A moment hierarchy for spins 3/2 on a polyhedron of 4 triangles, 8 pentagons and 4 hexagons

All 24 sites have spin s = 3/2. H = Σ J Sᵢ·Sⱼ over 38 bonds:
J = 1 on the path 1–2–…–24, 1–5, 1–23, 2–14, 3–12, 4–6, 6–21, 7–11, 8–20, 9–18, 10–12, 13–17, 15–23, 16–18, 19–24, 22–24
It has 2.8×10¹⁴ states and 8 site symmetries. Enclose its ground-state energy E₀.

Bounds are rounded outwards (lower ones down, upper ones up). Gaps and percentages come from the printed bounds.

Luttinger–Tisza. As a matrix, J + diag(μ) ⪰ 0 for μ = 2.6 on {1,3,7,9,13,15,19,21}, 2.12 on {2,8,14,20}, 1.7 on {4,5,10,11,16,17,22,24} and 3.13 on {6,12,18,23}. Then H + ½Σ μSᵢ² is a sum of squares, and E₀ ≥ −½Σ μ s(s+1) = −½(8×2.6×3.75 + 4×2.12×3.75 + 8×1.7×3.75 + 4×3.13×3.75) ≥ −103.875. With s² instead, unentangled states have ⟨H⟩ ≥ −62.325.

Or split H into solvable pieces and their symmetry images, and add up the minima. S(A) sums the spins on the sites A:
  S₁·S(2,5,23) ≥ −(3/2)×(9/2 + 1) = −8.25 [8 images]
  0.5 S(4,5,6)² ≥ 0.5×(1/2)×(3/2) = 0.375; likewise S(10,11,12)², S(16,17,18)² and S(22,23,24)²
  S₂·S₁₄ ≥ −(3/2)×(3/2 + 1) = −3.75; likewise S₈·S₂₀
Subtract the squares' s(s+1) terms, 6×3.75 = 22.5. So E₀ ≥ −8×8.25 + 4×0.375 − 2×3.75 − 22.5 = −94.5. Luttinger–Tisza's optimum would make S₁·S(2,5,23) ≈ −9.7, below its minimum.

Matrix-product states of spin 0 keeping 10, 30, 100 and 300 multiplets (110 s) certify E₀ ≤ −72.133, −74.402, −75.227 and −75.577. From below, minimize ⟨H⟩ over moments that obey ⟨O†O⟩ ≥ 0 for O in a growing span of operators, and two commutator conditions that any ground state meets. Quadratics are Sᵢ·Sⱼ, Sᵢ×Sⱼ and the symmetric traceless tensors SᵢᵃSⱼᵇ (also with i = j). Gaps are relative to the best trial energy, −75.577:
  the identity and the 24 spins, which is Luttinger–Tisza with the best μ (43 moments, <0.1 s): E₀ ≥ −103.587, gap 37%
  + quadratics on the 38 bonds (469 moments, 0.3 s): E₀ ≥ −80.214, gap 6.1%
  + quadratics on 110 pairs within distance 2 (2217 moments, 8 s): E₀ ≥ −79.506, gap 5.2%
  + ⟨[H, Sᵢ·Sⱼ×Sₖ]⟩ = 0 on connected sites (2217 moments, 8 s): E₀ ≥ −79.482, gap 5.2%
  + ⟨[O†, [H, O]]⟩ ≥ 0 on bonds (2217 moments, 10 s): E₀ ≥ −79.459, gap 5.1%
So −3.3108 ≤ E₀/24 ≤ −3.1490. Entanglement gains at least −62.325 + 75.577 = 13.252, and the enclosure's width, 3.882, is 29% of that.

The quadratics gain 24.081 in reaching −79.506. That bound falls to −81.737 (9% of the gain lost) without Sᵢ·Sⱼ, falls to −96.866 (72% of the gain lost) without Sᵢ×Sⱼ and falls to −79.512 (under 1% of the gain lost) without the tensors.

Uncertified mean ⟨Sᵢ·Sⱼ⟩ in the last relaxation (trial state in brackets), for 62 of the 276 pairs:
  distance 1: −2.12 (−2.10) on 8 pairs like 1–2, −2.77 (−2.63) on 8 pairs like 1–5, −2.24 (−2.17) on 8 pairs like 1–23, −2.28 (−1.80) on 2 pairs like 2–14, −1.05 (−0.84) on 4 pairs like 4–5, −1.70 (−1.68) on 8 pairs like 4–6
  distance 2: 0.73 (0.95) on 4 pairs like 1–3
  distance 3: −0.76 (−0.89) on 8 pairs like 1–7
  distance 4: −0.31 (−0.08) on 8 pairs like 1–8
  distance 5: 0.08 (−0.14) on 4 pairs like 1–9
The pieces' gap of 25% arises as the trial state's unrounded correlations give S₁·S(2,5,23) ≈ −6.9 against −8.25, 0.5 S(4,5,6)² ≈ 1.4 against 0.375 and S₂·S₁₄ ≈ −1.8 against −3.75.

With ⟨H⟩ at most the trial energy, quadratics and commutators certify that in any ground state ⟨Sᵢ·Sⱼ⟩, averaged over the 4 pairs like 4–5, is in [−2.92, 1.99], which leaves its sign open. Likewise S(S+1) ≤ 41.2, so the total spin is at most 5.